Bounds from concavity in the t–J model on the square lattice at n = 7/8

Spin-½ electrons move on an infinite two-dimensional lattice, and the operators c are projected so that no site is doubly occupied. The bond vectors, in the lattice basis, are (1,0), (0,1). Each site has four bonds.

  H = Σ_bonds [−t T_ij + J(S_i·S_j − (1/4) n_i n_j)],

with T_ij = Σ_σ (c†_iσ c_jσ + h.c.), n_i = n_i↑ + n_i↓ and S_i the spin at i. Here t = 1 and J = 0.2. There are n = 7/8 electrons per site, and e is the ground-state energy per site. What do energy bounds at other values of J prove about w = ⟨∂H/∂J⟩ per site, in any ground state at J = 0.2?

Bounds on e and w are rounded outwards (lower ones down, upper ones up), and a tiny safety margin can shift even round values. Gaps come from the printed numbers.

Here w = 2⟨S_i·S_j⟩ − 0.5⟨n_i n_j⟩, averaged over equivalent terms. The ground state at J = 0.2 is a trial state at any other J, so e(J) ≤ e(0.2) + (J − 0.2)w. A lower bound at a larger J therefore limits w from below, and one at a smaller J from above.

Lower bounds come from Anderson's argument. In a symmetry-averaged state equivalent terms have equal means, so one cell of H − μ Σ n_i has the same mean as any cluster operator h with the same total coefficient for each type of term. That mean is at least the lowest level of h over all particle numbers. The coefficients are optimized on the sites 00 01 02 10 11, and then on 01 02 03 10 11 12 13 21 22 23, there with T_ij and S_i·S_j allowed on further pairs, in 17 s a point. Sites are named by position, so 10 is the site at (1,0). Upper bounds are from mean-field states or strips in matrix-product states of bond dimension up to 64. The gap between the two is given relative to the energy that the upper bound gains over uncorrelated sites, filled at random.

At J = 0.2, with sites numbered from 1 as listed, the coefficients on five sites, at μ = 2.78, round to
  h = −0.85(T_12 + T_25)/2 − 0.95(T_14 + T_45)/2 − 0.2 T_23 + 0.16(S_1·S_2 + S_2·S_5)/2 + 0.22(S_1·S_4 + S_4·S_5)/2 + 0.02 S_2·S_3 − 0.28(n_1 n_2 + n_2 n_5)/2 − 0.01(n_1 n_4 + n_4 n_5)/2 + 0.19 n_2 n_3 − 0.99(n_1 + n_5)/2 − 0.74 n_2 − 0.34 n_3 − 0.71 n_4.
With 0, 1, 2, … electrons the lowest levels are about 0.00, −1.53, −2.62, −2.97, −3.070, −3.071. The proved minimum gives e ≥ −3.0709 + 2.78 × 0.875 ≥ −0.639. A separate certificate, not shown, has less rounded coefficients, and its own minimum over all particle numbers gives −0.638.

At J = 0.4, the coefficients on five sites, at μ = 2.11, round to
  h = −0.97(T_12 + T_25)/2 − 0.85(T_14 + T_45)/2 − 0.18 T_23 + 0.46(S_1·S_2 + S_2·S_5)/2 + 0.21(S_1·S_4 + S_4·S_5)/2 + 0.13 S_2·S_3 − 0.29(n_1 n_2 + n_2 n_5)/2 − 0.05(n_1 n_4 + n_4 n_5)/2 + 0.14 n_2 n_3 − 0.82(n_1 + n_5)/2 − 0.54 n_2 − 0.24 n_3 − 0.51 n_4.
The levels are about 0.00, −1.39, −2.36, −2.59, −2.663, −2.660. The proved minimum gives e ≥ −2.6627 + 2.11 × 0.875 ≥ −0.817. A separate certificate with less rounded coefficients gives −0.815.

The table's other lower bounds, including all those on 10 sites, come from separate certificates that are not shown. Unless stated otherwise, what follows uses the better lower bound in each row.
J | lower bound, 5 sites | lower bound, 10 sites | upper bound | uncorrelated sites | gap
0 | −0.501 | −0.470 | – | – | –
0.05 | −0.529 | −0.474 | – | – | –
0.1 | −0.559 | −0.502 | −0.411 | −0.038 | 24%
0.15 | −0.598 | −0.538 | – | – | –
0.2 | −0.638 | −0.577 | −0.477 | −0.077 | 25%
0.3 | −0.723 | −0.657 | – | – | –
0.4 | −0.815 | −0.740 | −0.622 | −0.153 | 25%
0.6 | −1.007 | −0.910 | – | – | –
0.8 | −1.203 | −1.086 | – | – | –

The chords from J = 0.2 are:
  to 0: w ≤ (−0.477 + 0.470)/0.2 ≤ −0.035
  to 0.05: w ≤ (−0.477 + 0.474)/0.15 ≤ −0.020
  to 0.1: w ≤ (−0.477 + 0.502)/0.1 ≤ 0.250
  to 0.15: w ≤ (−0.477 + 0.538)/0.05 ≤ 1.220
  to 0.3: w ≥ (−0.657 + 0.477)/0.1 ≥ −1.800
  to 0.4: w ≥ (−0.740 + 0.477)/0.2 ≥ −1.315
  to 0.6: w ≥ (−0.910 + 0.477)/0.4 ≥ −1.083
  to 0.8: w ≥ (−1.086 + 0.477)/0.6 ≥ −1.015
So −1.015 ≤ w ≤ −0.035, from J = 0.8 and 0. The trial state has −0.698 (uncertified). With five sites the range is −1.210 to 0.120. The short chord to 0.3 is not the best, and over so small a step the gap 0.1 amounts to 1.0 in w.

At J = 0.1 the best chords go to 0.8 and 0: w ≥ (−1.086 + 0.411)/0.7 ≥ −0.965 and w ≤ (−0.411 + 0.470)/0.1 ≤ 0.590, against −0.622 in the trial state.
At J = 0.4 the best chords go to 0.8 and 0.05: w ≥ (−1.086 + 0.622)/0.4 ≥ −1.160 and w ≤ (−0.622 + 0.474)/0.35 ≤ −0.422, against −0.759 in the trial state.
These two ranges overlap, so they do not prove that w changes at all. Concavity also fills in the table: e(0.25) is at least the average of −0.577 and −0.657, so at least −0.617, and at most −0.477 + 0.05 × (−0.035) ≤ −0.478.